Ising model on the honeycomb lattice, with J₁, J₃, J₄, J₅, J₆ and h

The infinite honeycomb lattice consists of the integer points (x, y) with x − y not divisible by 3, with metric R² = x² + xy + y². Each site has a spin σ = ±1, and H = Σ J σᵢσⱼ − Σ h σᵢ, counting each pair once, with couplings labelled by symmetry class.

class | R² | example | pairs per site
1 | 1 | (1,0) to (0,1) | 3/2
3 | 4 | (−1,0) to (1,0) | 3/2
4 | 7 | (−2,0) to (0,1) | 3
5 | 9 | (−2,0) to (1,0) | 3
6 | 12 | (−2,0) to (0,2) | 3

Bound the ground-state energy per site, E₀, for (J₁, J₃, J₄, J₅, J₆, h) = (3, −1, 1, 1, 1, 1), (10, −5, −4, 3, 4, 1), (20, 5, 2, 3, 1, 82) and (2, 1, −2, 2, 2, 21).

With spatial averages M = ⟨σ⟩ and C = ⟨σᵢσⱼ⟩, the energy per site is E = (3/2)J₁C₁ + (3/2)J₃C₃ + 3J₄C₄ + 3J₅C₅ + 3J₆C₆ − hM. An inequality that holds in every state of a small cluster can be averaged over all the cluster's symmetry images. That makes it a linear constraint on these moments in any configuration, periodic or not. Below, a, b, c, … are the values on a cluster's sites, in order, and brackets give the classes of their pairs. Each step adds a constraint that the last optimum violates, and minimizes E again. The steps were picked from a wider search, with the final certificate known.

For (3, −1, 1, 1, 1, 1), E = −M + (9/2)C₁ − (3/2)C₃ + 3C₄ + 3C₅ + 3C₆. Term by term, E ≥ −16 at the moments (M, C₁, C₃, C₄, C₅, C₆) = (1, −1, 1, −1, −1, −1).
On the pair a (−2,0), b (0,2) [in class 6], L₁ = ⟨(1−a)(1−b)⟩ = 1 − 2M + C₆ ≥ 0. It was −2 at the last optimum; now linear programming gives E ≥ −15 at (0, −1, 1, −1, −1, −1).
On the triangle a (−2,0), b (1,0), c (0,1) [bc in class 1; ac in 4; ab in 5], ⟨(a+b+c)²⟩ = 3 + 2C₁ + 2C₄ + 2C₅ ≥ 1, as the sum is odd, so L₂ = 1 + C₁ + C₄ + C₅ ≥ 0. It was −2; now E ≥ −9 at (0, −1, 1, −1, 1, −1).
On (2,−2), (−2,0), (0,2) [all pairs in class 6], (a+b+c)² ≥ 1 gives L₃ = 1 + 3C₆ ≥ 0. It was −2; now E ≥ −22/3 at (1/3, −1, 1, −1, 1, −1/3).
On a (−1,0), b (1,0), c (0,1), d (−3,2), e (0,2) [bc, ce in 1; ac, be in a further class 2, with R² = 3; ab, ad in 3; ae, cd in 4; de in 5; bd in 6], ⟨(b+c+d+e−a)²⟩ = 5 + 4C₁ − 4C₃ + 2C₅ + 2C₆ ≥ 1, so L₄ = 2 + 2C₁ − 2C₃ + C₅ + C₆ ≥ 0. It was −4/3; now E ≥ −19/3 at (1/3, −1, 1/3, −1, 1, −1/3).
On a (3,−1), b (1,0), c (2,0), d (−1,1), e (0,1), f (0,2), g (1,3) [ac, bc, be, de, ef in 1; ab, bd, bf, ce, df, fg in 2; cf in 3; ae, cd, cg, eg in 4; af, bg in 5; ad, ag, dg in 6], ⟨(a+b+c+d+e−f+g)²⟩ = 7 + 6C₁ − 2C₃ + 8C₄ + 6C₆ ≥ 1, so L₅ = 3 + 3C₁ − C₃ + 4C₄ + 3C₆ ≥ 0. It was −16/3; now E ≥ −49/9 at (1/3, −1, −7/27, 5/27, −5/27, −1/3).
On a (2,−2), b (1,−1), c (−2,0), d (1,0), e (0,1), f (0,2), add these lines, whose means follow the arrows:
  −(a + b + c + d + e + f) → −6M
  ab + bd + de + ef → 4C₁
  bc + ce → 2C₄
  cd → C₅
  ac + af + cf → 3C₆
Over 2⁶ states the least sum is −4, so L₆ = 4 − 6M + 4C₁ + 2C₄ + C₅ + 3C₆ ≥ 0. It was −76/27; now E ≥ −167/33 at (1/3, 5/33, 7/11, −5/11, −23/33, −1/3).
On (0,1), (3,1), (0,4) [all pairs in class 5], (a+b+c)² ≥ 1 gives L₇ = 1 + 3C₅ ≥ 0. It was −12/11; now E ≥ −5 at (0, −2/3, 0, 0, −1/3, −1/3).
The certificate is E + 5 = 2L₂ + (4/9)L₃ + (2/3)L₄ + (1/6)L₅ + (1/6)L₆ + (1/18)L₇, in which no term is negative. From above, a search of periodic cells suggests σ = −1 only where x − y ≡ 1, 4, 8, 11 mod 12 (8-site cell). Per cell 10 of 12, 6 of 12, 12 of 24, 16 of 24 and 16 of 24 pairs are antiparallel, which matches the optimum, so E₀ = −5.
Relative to the ordering energy (a uniformly random configuration’s energy minus this one’s), 5, the gap went 220%, 200%, 80%, 47%, 27%, 8.9%, 1.2%, 0, and dropping one constraint reopens it to 6.7% (L₂), 7.8% (L₃), 29% (L₄), 13% (L₅), 8.9% (L₆) or 1.2% (L₇). As M = L₂ + (11/36)L₃ + (1/12)L₄ − (1/6)L₅ − (1/6)L₆ − (11/36)L₇, any configuration within ε of E₀ has −(11/2)ε ≤ M ≤ (11/16)ε.

For (10, −5, −4, 3, 4, 1), E = −M + 15C₁ − (15/2)C₃ − 12C₄ + 9C₅ + 12C₆. With L₁ to L₇, E ≥ −569/18 at (1/9, −1, −1/3, 1, −1/3, −1/3).
On (1,−1), (−2,0), (0,2) [ab, ac in 4; bc in 6], (b+c−a)² ≥ 1 gives L₈ = 1 − 2C₄ + C₆ ≥ 0. It was −4/3; now E ≥ −421/18 at (−1/9, −1, −1/3, 1/3, −1/3, −1/3).
On a (2,−2), b (1,−1), c (−2,0), d (−1,0), e (1,0), f (0,1), g (0,2), add:
  3(be + ef) + 2cd + ab + fg → 10C₁
  −2de → −2C₃
  −2(bc + cf) → −4C₄
  −2ce → −2C₅
  2bf + ae + eg − 2(bd + df) → 0, in class 2
Over 2⁷ states the least sum is −6, so L₉ = 3 + 5C₁ − C₃ − 2C₄ − C₅ ≥ 0. It was −2; now E ≥ −719/36 at (2/9, −1/2, 1/6, 1/3, −1/3, −1/3).
On a (2,−2), b (0,−1), c (1,−1), d (3,−1), e (1,0), f (2,0), g (−1,1), k (0,1), l (2,1), m (0,2), add:
  −(a + b + d + g + l + m) → −6M
  2(ce + ef + ek) − (ac + bc + df + fl + gk + km) → 0, in class 1
  −2(af + bk + cd + cg + fm + kl) → −12C₃
  −2(ak + bf + cl + cm + dk + fg) → −12C₄
  3(ag + al + bd + bm + dm + gl) → 18C₅
  3(am + bl + dg) → 9C₆
  3(ab + ad + bg + dl + gm + lm) − 3(ae + be + de + eg + el + em) → 0, in class 2
Over 2¹⁰ states the least sum is −15, so L₁₀ = 5 − 2M − 4C₃ − 4C₄ + 6C₅ + 3C₆ ≥ 0. It was −4/9; now E ≥ −79/4 at (0, −1/2, 1/6, 1/3, −1/3, −1/3).
The certificate is E + 79/4 = (101/48)L₃ + (25/16)L₄ + (109/48)L₇ + (21/8)L₈ + (19/8)L₉ + (1/2)L₁₀. Take σ = −1 only where 4x − y ≡ 1, 4, 7, 10, 14, 17, 20, 23 mod 24 (16-site cell). Per cell 18 of 24, 10 of 24, 16 of 48, 32 of 48 and 32 of 48 pairs are antiparallel, which matches the optimum, so E₀ = −79/4.
Relative to the ordering energy, 79/4, the gap went 60%, 18%, 1.1%, 0, and dropping one constraint reopens it to 7.8% (L₃), 6.3% (L₄), 13% (L₇), 11% (L₈), 18% (L₉) or 1.1% (L₁₀). For general couplings the multipliers are (9J₁ + 21J₃ + 24J₄ + 48J₆ + 20h)/48 on L₃, (−3J₁ − 15J₃ − 20h)/16 on L₄, (9J₁ + 21J₃ + 48J₅ − 20h)/48 on L₇, (−3J₁ − 3J₃ − 12J₄ − 12h)/8 on L₈, (3J₁ + 3J₃ + 4h)/8 on L₉ and h/2 on L₁₀. Varying J₄ alone, the proof holds for −197/24 ≤ J₄ ≤ −9/4.

For (20, 5, 2, 3, 1, 82), E = −82M + 30C₁ + (15/2)C₃ + 6C₄ + 9C₅ + 3C₆. With L₁ to L₁₀, E ≥ −203/2 at (1, −5/9, −1, 7/9, −1/3, 1).
On (1,0), (0,1) [in class 1], L₁₁ = ⟨(1−a)(1−b)⟩ = 1 − 2M + C₁ ≥ 0. It was −14/9; now E ≥ −131/2 at (1, 1, −1, −1, −1/3, 1).
On (−2,0), (1,0) [in class 5], L₁₂ = ⟨(1−a)(1−b)⟩ = 1 − 2M + C₅ ≥ 0. It was −4/3; now E ≥ −543/10 at (3/5, 1/5, −1, −1, 1/5, 1/5).
On (−1,0), (1,0) [in class 3], L₁₃ = ⟨(1−a)(1−b)⟩ = 1 − 2M + C₃ ≥ 0. It was −6/5; now E ≥ −46 at (1/2, 0, 0, −1, 0, 1/3).
On a (2,−2), b (−1,0), c (2,0), d (0,2) [ac, cd in 3; ab, bd in 4; bc in 5; ad in 6], ⟨(a+b+c+d−1)²⟩ = 5 − 8M + 4C₃ + 4C₄ + 2C₅ + 2C₆ ≥ 1, so L₁₄ = 2 − 4M + 2C₃ + 2C₄ + C₅ + C₆ ≥ 0. It was −5/3; now E ≥ −251/6 at (1/3, −1/3, −1/3, −1/3, −1/3, 1).
On a (2,0), b (0,1), c (3,1), d (0,2), e (1,3), f (0,4), add:
  −4(b + c + d + e + f) → −20M
  2(bd + ef) → 4C₁
  2(ce + df) → 4C₃
  2(be + cd) → 4C₄
  3bc + 2(bf + cf) → 7C₅
  2de − (ab + ac) → 0, in class 2
Over 2⁶ states the least sum is −9, so L₁₅ = 9 − 20M + 4C₁ + 4C₃ + 4C₄ + 7C₅ ≥ 0. It was −4; now E ≥ −1207/30 at (1/3, −1/3, −1/3, 1/5, −1/15, −1/3).
On the centred triangle a (3,−2), b (−1,0), c (1,0), d (1,2) [ac, bc, cd in 3; ab, ad, bd in 6], ⟨(a+b+c+d−1)²⟩ = 5 − 8M + 6C₃ + 6C₆ ≥ 1, so L₁₆ = 2 − 4M + 3C₃ + 3C₆ ≥ 0. It was −4/3; now E ≥ −199/5 at (1/2, 0, 0, −1/10, 1/5, 0).
On the sites of L₁₀, add:
  8e − 6(c + f + k) − 7(a + b + d + g + l + m) → −52M
  2(ac + bc + df + fl + gk + km) − 2(ce + ef + ek) → 6C₁
  2(af + bk + cd + cg + fm + kl) → 12C₃
  2(ak + bf + cl + cm + dk + fg) → 12C₄
  3(ag + al + bd + bm + dm + gl) → 18C₅
  2(am + bl + dg) → 6C₆
  2(ab + ad + bg + cf + ck + dl + fk + gm + lm) − 3(ae + be + de + eg + el + em) → 0, in class 2
Over 2¹⁰ states the least sum is −22, so L₁₇ = 11 − 26M + 3C₁ + 6C₃ + 6C₄ + 9C₅ + 3C₆ ≥ 0. It was −4/5; now E ≥ −235/6 at (1/3, −1/3, −1/3, −1/9, 1/9, 1/9).
The certificate is E + 235/6 = (213/8)L₁₁ + L₁₃ + (1/8)L₁₄ + (1/4)L₁₅ + (1/6)L₁₆ + (19/24)L₁₇. Take σ = −1 only where x − y ≡ 1, 4, 11, 14 mod 18 (12-site cell). Per cell 12 of 18, 12 of 18, 20 of 36, 16 of 36 and 16 of 36 pairs are antiparallel, which matches the optimum, so E₀ = −235/6.
Relative to the ordering energy, 235/6, the gap went 159%, 67%, 39%, 17%, 6.8%, 2.7%, 1.6%, 0, and dropping one constraint reopens it to 68% (L₁₁), 3.4% (L₁₃), 0.23% (L₁₄), 0.59% (L₁₅), 0.49% (L₁₆) or 1.6% (L₁₇). The simpler choice of σ = −1 only where x − y ≡ 1, 4, 8, 11 mod 15 (10-site cell) has moments (1/5, −3/5, −1/3, −1/15, −1/15, −1/15), so the certificate's nonzero terms are L₁₃ = 4/15, L₁₄ = 4/15, L₁₅ = 8/15 and L₁₇ = 4/5, and it lies 4/15 + (1/8)·(4/15) + (1/4)·(8/15) + (19/24)·(4/5) = 16/15 above the lower bound.

For (2, 1, −2, 2, 2, 21), E = −21M + 3C₁ + (3/2)C₃ − 6C₄ + 6C₅ + 6C₆. With L₁ to L₁₇, E ≥ −303/22 at (4/11, −3/11, 1/11, 4/11, −3/11, −3/11).
On a (0,1), b (3,1), c (0,2), d (0,4) [ac in 1; cd in 3; bc in 4; ab, ad, bd in 5], ⟨(a+b+c+d−1)²⟩ = 5 − 8M + 2C₁ + 2C₃ + 2C₄ + 6C₅ ≥ 1, so L₁₈ = 2 − 4M + C₁ + C₃ + C₄ + 3C₅ ≥ 0. It was −1/11; now E ≥ −357/26 at (5/13, −3/13, 1/13, 5/13, −3/13, −3/13).
On a cluster of 10 sites, optimized weights (not listed), checked on all 2¹⁰ states, give L₁₉ = 31 − 64M + 12C₁ + 6C₃ + 18C₅ + 9C₆ ≥ 0. It was −28/13; now E ≥ −345/26 at (7/13, 1/13, 1/13, 7/13, 1/13, 1/13).
The certificate is E + 345/26 = (12/13)L₁ + 3L₈ + (3/13)L₁₁ + (24/13)L₁₂ + (3/26)L₁₃ + (3/13)L₁₉. Take σ = −1 only where 2x − 5y ≡ 1, 2, 10, 13, 29, 32 mod 39 (26-site √13×√13 cell). Per cell 18 of 39, 18 of 39, 18 of 78, 36 of 78 and 36 of 78 pairs are antiparallel, which matches the optimum, so E₀ = −345/26.
Relative to the ordering energy, 345/26, the gap went 3.8%, 3.5%, 0, and dropping one constraint reopens it to 9.3% (L₁), 23% (L₈), 1.2% (L₁₁), 9.3% (L₁₂), 0.23% (L₁₃) or 3.5% (L₁₉). The simpler choice of σ = −1 only where x − y ≡ 1, 5 mod 9 (6-site cell) has moments (1/3, −1/3, 1/9, 5/9, −1/3, 1/9), so the certificate's nonzero terms are L₁ = 4/9, L₁₃ = 4/9 and L₁₉ = 4/3, and it lies (12/13)·(4/9) + (3/26)·(4/9) + (3/13)·(4/3) = 10/13 above the lower bound.

The searches whose results were kept took 2 s.